Particular solutions in a convex quadrilateral

The vertices are A(0, 0), B(7, 0), C(8, 4) and D(0, 3), anticlockwise. Enclose the lowest eigenvalues of the continuum −∇² with hard walls.

Bounds are rounded outwards (lower ones down, upper ones up), and the relative error ε is rounded up.

In polar coordinates about a corner, with θ = 0 on the next side and continuous across the polygon, write [ν] = J_ν(1r) sin νθ. If ν is a multiple of 180°/angle, this vanishes on both adjacent sides. The sum u of the terms below solves −∇²u = 1²u exactly, and is fitted to be small on the walls. Every fit starts from an accurate finite-element estimate of the level.

corner | angle | terms | r, θ at (4.5, 2) | value there
A | 90° | 0.8[2] + 0.37[4] + 0.13[6] | 4.924, 24.0° | 0.195
B | 104.04° | 1.37[1.730] − 0.46[3.460] + 0.61[5.190] | 3.202, 65.4° | 0.670
C | 68.84° | 0.39[2.615] − 0.04[5.230] | 4.031, 22.6° | 0.144
D | 97.13° | 0.25[1.853] + 0.11[3.707] + 0.15[5.560] | 4.610, 77.5° | −0.004

side | u at its midpoint, corner by corner | proved bound on its size along the side
AB | −0.014 + 0.007 = −0.007 | 0.026
BC | −0.0381 + 0.0387 = 0.0006 | 0.018
CD | −0.028 + 0.011 = −0.017 | 0.029
DA | 0.058 − 0.042 = 0.016 | 0.029

On the disc of radius 1.55 about (4.5, 2), the angular mean of u is 1.005 J₀(1r), whose square integrates to 1.005²π×1.55²(J₀² + J₁²), with J₀ = 0.484 and J₁ = 0.564 at the rim. So ‖u‖ ≥ 2.05. Then ε = (wall maximum)√area/‖u‖ ≤ 0.029√26/2.05 ≤ 0.073, and Moler–Payne puts a level between 1²/(1 ± ε), in [0.93, 1.08]. It is λ₁, since finite elements prove λ₂ ≥ 1.54. Longer sums, with the wavenumber refitted, give:

terms | relative error ε | lower | upper | time
16 | 0.035 | 0.965 | 1.036 | 0.1 s
24 | 0.00048 | 0.99859 | 0.99956 | 90 ms
32 | 2.2×10⁻⁶ | 0.9990765 | 0.9990810 | 0.1 s
40 | 7.8×10⁻⁸ | 0.99907865 | 0.99907881 | 0.2 s

With one corner left out and all 32 terms placed at the others, ε is 0.0025 without B (ν = 1.730), 0.0014 without A (ν = 2), 0.00065 without D (ν = 1.853) and 0.00012 without C (ν = 2.615).

Higher levels are enclosed in the same way, and numbered by finite-element bounds on their neighbours.

level | the one before ≤ | the next ≥ | ε, 40 terms | enclosure
2 | 1.000 | 2.40 | 6.5×10⁻⁷ | 1.5528587 to 1.5528609
3 | 1.56 | 3.28 | 3.2×10⁻⁶ | 2.429907 to 2.429924
4 | 2.43 | 3.59 | 4.3×10⁻⁶ | 3.337549 to 3.337578